Temple's bound for an excited level of H₅⁴⁺ as a trigonal bipyramid

Nuclei 1–3 (charge 1) are at height z = 0, 1.2 from the z axis, at azimuths 0°, 120° and 240°; nucleus 4 (charge 1) is at (0,0,2.4); nucleus 5 (charge 1) is at (0,0,−2.4). They are held fixed. An electron in ℝ³, at distances r₁, …, r₅ from them, has H = −½Δ − 1/r₁ − … − 1/r₅ in atomic units. We enclose the lowest level E that transforms like sin 3φ (φ is the azimuth) under D₃h, about the centroid, from a trial function's mean ⟨H⟩ and variance σ².

Bounds are rounded outwards (lower ones down, upper ones up), and gaps come from the printed numbers. Each basis's ⟨H⟩ and Eckart's numerator are rounded up, and ρ and Eckart's denominator down.

The point group D₃h makes the sites within {1–3} and {4,5} equivalent. The distances, which the sums use unrounded, are
site | to 1 | to 2 | to 3 | to 4 | to 5 | others' charge/distance, summed
1 | 0 | 2.08 | 2.08 | 2.68 | 2.68 | 1.71
4 | 2.68 | 2.68 | 2.68 | 0 | 4.8 | 1.33

All trial functions below have E's symmetry. If ρ is at most the next level of that symmetry, then ⟨(H−E)(H−ρ)⟩ ≥ 0, so E ≥ ⟨H⟩ − σ²/(ρ − ⟨H⟩) once ⟨H⟩ < ρ. Birman–Schwinger with N Sturmian shells on each of the 5 sites and a bounded tail certifies these floors under the first three such levels:
N | lowest | second | third | time
2 | −1.53 | −1.39 | −1.39 | 5 ms
4 | −0.752 | −0.610 | −0.524 | 9 ms
6 | −0.705 | −0.471 | −0.357 | 10 ms
8 | −0.702 | −0.463 | −0.348 | 20 ms
12 | −0.702 | −0.461 | −0.347 | 80 ms
20 | −0.7011 | −0.4605 | −0.3468 | 1.7 s
So take ρ = −0.461.

Now give each site Gaussians with exponents 0.012×2.5ʲ, j = 0–16 for p, 0–7 for d and 2–5 for f, and keep their combinations of that symmetry; the interval integrals take 1.6 s. Temple uses the Ritz vector, and Lehmann's bound is Temple's maximized over the basis, which grows in j or in angular momentum, whichever gives the smaller σ². The split is the percentage of σ² within 0.1 of a site, from 0.1 to 1, and beyond 1 (uncertified).
basis | size | ⟨H⟩ | σ² ≤ | split | Temple | Lehmann | its gap/(−E)
p, j≤4 | 5 | −0.69920 | 0.00361 | 1/59/40 | −0.7144 | −0.7043 | 0.73%
p, j≤6 | 7 | −0.69963 | 0.00170 | 2/27/71 | −0.7068 | −0.7033 | 0.52%
pd, j≤6 | 14 | −0.70046 | 0.00103 | 3/22/75 | −0.7048 | −0.7024 | 0.28%
pdf, j≤6 | 26 | −0.701012 | 0.000292 | 11/70/19 | −0.70223 | −0.70153 | 0.074%
pdf, j≤8 | 29 | −0.701017 | 7.34×10⁻⁵ | 17/16/67 | −0.70133 | −0.70124 | 0.032%
pdf, j≤11 | 32 | −0.701018 | 5.53×10⁻⁵ | <1/11/89 | −0.70125 | −0.70118 | 0.023%
pdf, j≤16 | 37 | −0.701018 | 5.52×10⁻⁵ | <1/11/89 | −0.70125 | −0.70118 | 0.023%
In the last row Temple's bound is 5.52×10⁻⁵/0.240 ≈ 0.00023 under ⟨H⟩, and doesn't beat the Sturmian floor −0.7011.

Raising the top exponent from 2.9 to 18 divides σ² by 4.0 and lifts Temple's bound by 0.00090, while the unrounded ⟨H⟩ moves by 5×10⁻⁶. In the row p, j≤4, Lehmann's vector cuts Temple's error, measured from −0.701018, 4.1-fold although only 66% of it is the wanted state; 34% is the last row's second Ritz state, at −0.460.

Leaving out some of the 37 functions moves the two unrounded bounds as follows:
left out | ⟨H⟩ rises by | Lehmann falls by
j>8 | 7.2×10⁻⁸ | 5.4×10⁻⁵
exponents up to 0.03 | 7.1×10⁻⁵ | 4.7×10⁻⁵
d | 6.3×10⁻⁵ | 0.00052
f | 0.00055 | 0.00097
those on {1–3} | 0.082 | 0.048
those on {4,5} | 5.8×10⁻⁵ | 0.00031

The second level's floor from N = 2, −1.39, is under E itself and can't serve as ρ. With ρ = −0.61 from N = 4, Temple's last gap would be 0.00061 in place of 0.00023. Lehmann's method with two levels under ρ = −0.347 gives E ≥ −0.70112. Its floor for the second level of this symmetry is no better than the Sturmian one, which, with the second Ritz value, puts that level in [−0.460500, −0.460461], which is [0.24051, 0.24064] above E. By Eckart's inequality, at most (⟨H⟩ − E)/(ρ − E) ≤ 8.2×10⁻⁵/0.240 ≤ 0.00035 of the last Ritz vector's squared norm lies outside the true state. Altogether −0.7011 ≤ E ≤ −0.701018.